Three lower bounds compared for a quadratic-plus-quartic potential in three dimensions

(a) A particle in three dimensions has H = −∇² + V with V = r⁴/10 + r²/4 (ħ²/2m = 1). E₀ is its lowest energy. Bound E₀ by a solvable potential, by a factorization and by Temple's inequality.
(b) As in (a), with V = r⁴/10 + r².

Bounds are rounded outwards (lower ones down, upper ones up), and energy variances are rounded up. Gaps, percentages and ratios of misses come from the rounded numbers as printed.

(a) The ground state has no node, so work among radial states. Here ∇²ψ = ψ″ + 2ψ′/r, with weight r².

The harmonic potential V₀ = 9r²/16 has levels eₙ = (3/4)(4n + 3). Since
  V − V₀ + 1/4 = r⁴/10 − 5r²/16 + 1/4 = (1/10)(r² − 25/16)² + 3/512 ≥ 0
min–max gives E₀ ≥ 9/4 − 1/4 = 2.

For real W(r), integrating ‖ψ′ + Wψ‖² by parts gives H = A†A + U, with A = d/dr + W and U = V + div W − W², where div W = W′ + 2W/r (it is enough to treat ψ that vanish near r = 0). As A†A ≥ 0, E₀ ≥ inf U, and a number lies under U if the difference can be written with no negative term. With W = br² + ar, U = (1/10 − b²)r⁴ − 2abr³ + (1/4 − a²)r² + 4br + 3a, and inf U is largest near a = 0.710 and b = 0.0904. For W = 2r²/25 + 18r/25,
  div W = 8r/25 + 54/25 and W² = 4r⁴/625 + 72r³/625 + 324r²/625
  U = 117r⁴/1250 − 72r³/625 − 671r²/2500 + 8r/25 + 54/25
  U − 53/25 = (r − 3/2)²(117r²/1250 + 207r/1250 + 4/225) + r²/45000 + 11r/15000 ≥ 0
so E₀ ≥ 53/25 = 2.12.

Let E₁ be the next level in this sector. The harmonic potential V₀ = r² has levels eₙ = 4n + 3. Since
  V − V₀ + 45/32 = r⁴/10 − 3r²/4 + 45/32 = (1/10)(r² − 15/4)² ≥ 0
min–max gives E₁ ≥ 7 − 45/32 = 179/32 > 11/2. If E₁ ≥ ρ, then (H − E₀)(H − ρ) ≥ 0, so a state of mean energy η < ρ and variance σ² gives Temple's bounds η − σ²/(ρ − η) ≤ E₀ ≤ η.

For ψ = φ = e^(−9r²/20), (H − 27/10)ψ = (r⁴/10 − 14r²/25)φ. Averaging over the normalized φ², ⟨rⁿ⁺²⟩/⟨rⁿ⟩ = 5(n + 3)/9, so ⟨r²⟩ = 5/3, ⟨r⁴⟩ = 125/27, ⟨r⁶⟩ = 4375/243 and ⟨r⁸⟩ = 21875/243. Then
  (ψ, (H − 27/10)ψ) = ⟨r⁴/10 − 14r²/25⟩ = 25/54 − 14/15 = −127/270
  ‖(H − 27/10)ψ‖² = ⟨r⁸/100 − 14r⁶/125 + 196r⁴/625⟩ = 875/972 − 490/243 + 196/135 = 1631/4860
so η = 27/10 − 127/270 = 301/135 and σ² = 1631/4860 − (127/270)² < 0.115. Thus E₀ ≥ 301/135 − 0.115/(11/2 − 301/135) > 2.194.

So 2.194 ≤ E₀ ≤ 2.230, a gap of 1.6% of the zero-point energy. Numerically (uncertified) E₀ ≈ 2.2169. On the same scale the lower bounds 2.000, 2.120 and 2.194 miss it by 9.8%, 4.4% and 1.0%, and the upper by 0.59%. Here Temple's inequality comes 0.0969/0.0229 ≈ 4.2 times closer than the factorization.

(b) The harmonic potential V₀ = 81r²/64 has levels eₙ = (9/8)(4n + 3). Since
  V − V₀ + 8/45 = r⁴/10 − 17r²/64 + 8/45 = (1/10)(r² − 4/3)² + r²/960 ≥ 0
min–max gives E₀ ≥ 27/8 − 8/45 = 1151/360.

With W = br² + ar, U = (1/10 − b²)r⁴ − 2abr³ + (1 − a²)r² + 4br + 3a, and inf U is largest near a = 1.09 and b = 0.0567. For W = 7r²/120 + 13r/12,
  div W = 7r/30 + 13/4 and W² = 49r⁴/14400 + 91r³/720 + 169r²/144
  U = 1391r⁴/14400 − 91r³/720 − 25r²/144 + 7r/30 + 13/4
  U − 13/4 = r(r − 4/3)²(1391r/14400 + 1417/10800) + 49r²/10800 + r/12150 ≥ 0
so E₀ ≥ 13/4 = 3.25.

The harmonic potential V₀ = 16r²/9 has levels eₙ = (4/3)(4n + 3). Since
  V − V₀ + 14/9 = r⁴/10 − 7r²/9 + 14/9 = (7/72)(r² − 4)² + r⁴/360 ≥ 0
min–max gives E₁ ≥ 28/3 − 14/9 = 70/9.

For ψ = φ = e^(−7r²/12), (H − 7/2)ψ = (r⁴/10 − 13r²/36)φ. Averaging over the normalized φ², ⟨rⁿ⁺²⟩/⟨rⁿ⟩ = 3(n + 3)/7, so ⟨r²⟩ = 9/7, ⟨r⁴⟩ = 135/49, ⟨r⁶⟩ = 405/49 and ⟨r⁸⟩ = 10935/343. Then
  (ψ, (H − 7/2)ψ) = ⟨r⁴/10 − 13r²/36⟩ = 27/98 − 13/28 = −37/196
  ‖(H − 7/2)ψ‖² = ⟨r⁸/100 − 13r⁶/180 + 169r⁴/1296⟩ = 2187/6860 − 117/196 + 845/2352 = 6679/82320
so η = 7/2 − 37/196 = 649/196 and σ² = 6679/82320 − (37/196)² < 0.0455. Thus E₀ ≥ 649/196 − 0.0455/(70/9 − 649/196) > 3.3010.

So 3.3010 ≤ E₀ ≤ 3.3113, a gap of 0.31% of the zero-point energy. Numerically (uncertified) E₀ ≈ 3.30687. On the same scale the lower bounds 3.1972, 3.2500 and 3.3010 miss it by 3.3%, 1.7% and 0.18%, and the upper by 0.13%. Here Temple's inequality comes 0.05687/0.00587 ≈ 9.7 times closer than the factorization.